Shooting with a truncated series for a quartic-plus-sextic potential on the line

(a) A particle on the line has H = −d²/dx² + V with V = x⁶/10 + 9x⁴ (ħ²/2m = 1). E₀ is its lowest energy. Enclose E₀ with a few terms of a Taylor series.
(b) E₀ is its lowest energy among odd states. The rest is as in (a).

Bounds are rounded outwards (lower ones down, upper ones up). Gaps and percentages come from the rounded numbers as printed.

(a) The ground state has no node, so work among even states. By symmetry all formulas are written for x > 0.

Solve (H − E)Pφ = 0 by a series P = Σcₙxⁿ with c₀ = 1, and cut it off, leaving (H − E)Pφ = Rφ. If P > 0 and R ≥ 0, Barta's inequality gives E₀ ≥ E. If R ≤ 0 up to a first zero of P, then Pφ cut off there is a trial state, and E₀ ≤ E.

With E = 2 and φ = e^(−3x²/4), n(n − 1)cₙ = (3n − 13/2)cₙ₋₂ − (9/4)cₙ₋₄ + 9cₙ₋₆ + (1/10)cₙ₋₈. So c₂ = (−1/2)/2 = −1/4, c₄ = (−11/8 − 9/4)/12 = −29/96 and c₆ = (−667/192 + 9/16 + 9)/30 = 1169/5760. Stopping there,
  P = 1169x⁶/5760 − 29x⁴/96 − x²/4 + 1 = (x² − 3/2)²(1169x²/5760 + 589/1920) + 547x²/2560 + 793/2560 > 0
  R = 1169x¹²/57600 + 3449x¹⁰/1920 − 8193x⁸/2560 + 23977x⁶/11520 = x⁶(x² − 1)²(1169x²/57600 + 6613/3600) + 5801x⁸/12800 + 14077x⁶/57600 ≥ 0
so E₀ ≥ 2.

With E = 23/10 and φ = e^(−3x²/2), n(n − 1)cₙ = (6n − 113/10)cₙ₋₂ − 9cₙ₋₄ + 9cₙ₋₆ + (1/10)cₙ₋₈. So c₂ = (7/10)/2 = 7/20 and c₄ = (889/200 − 9)/12 = −911/2400. Stopping there,
  P(2) = 1 + 7/5 − 911/150 < 0
  −R = 911x¹⁰/24000 + 541x⁸/160 − 5333x⁶/800 + 84617x⁴/24000 = x⁴(x² − 1)²(911x²/24000 + 20743/6000) + 1681x⁶/8000 + 329x⁴/4800 ≥ 0 up to x = 2
so E₀ ≤ 23/10 = 2.3.

So 2.00 ≤ E₀ ≤ 2.30, a gap of 14% of the zero-point energy. Numerically (uncertified) E₀ ≈ 2.211. On the same scale the lower bound misses it by 9.5%, and the upper by 4.0%.

(b) Writing ψ = xf(|x|) makes f a radial function in 3 dimensions, with ∇²f = f″ + 2f′/x and weight x². Below, x stands for |x|.

With E = 7 and φ = e^(−9x²/4), n(n + 1)cₙ = (9n − 23/2)cₙ₋₂ − (81/4)cₙ₋₄ + 9cₙ₋₆ + (1/10)cₙ₋₈. So c₂ = (13/2)/6 = 13/12 and c₄ = (637/24 − 81/4)/20 = 151/480. Stopping there,
  P = 151x⁴/480 + 13x²/12 + 1 > 0
  R = 151x¹⁰/4800 + 1411x⁸/480 + 2227x⁶/640 + 83x⁴/192 ≥ 0
so E₀ ≥ 7.

With E = 25/3 and φ = e^(−7x²/4), n(n + 1)cₙ = (7n − 71/6)cₙ₋₂ − (49/4)cₙ₋₄ + 9cₙ₋₆ + (1/10)cₙ₋₈. So c₂ = (13/6)/6 = 13/36 and c₄ = (1261/216 − 49/4)/20 = −277/864. Stopping there,
  P(2) = 1 + 13/9 − 277/54 < 0
  −R = 277x¹⁰/8640 + 4103x⁸/1440 − 125753x⁶/17280 + 26413x⁴/5184 = x⁴(x² − 1)²(277x²/8640 + 4133/2160) + x⁴(x² − 7/4)² + 301x⁶/17280 + 3089x⁴/25920 ≥ 0 up to x = 2
so E₀ ≤ 25/3 < 8.34.

So 7.00 ≤ E₀ ≤ 8.34, a gap of 17% of the height above the bottom of the well. Numerically (uncertified) E₀ ≈ 7.930. On the same scale the lower bound misses it by 12%, and the upper by 5.2%.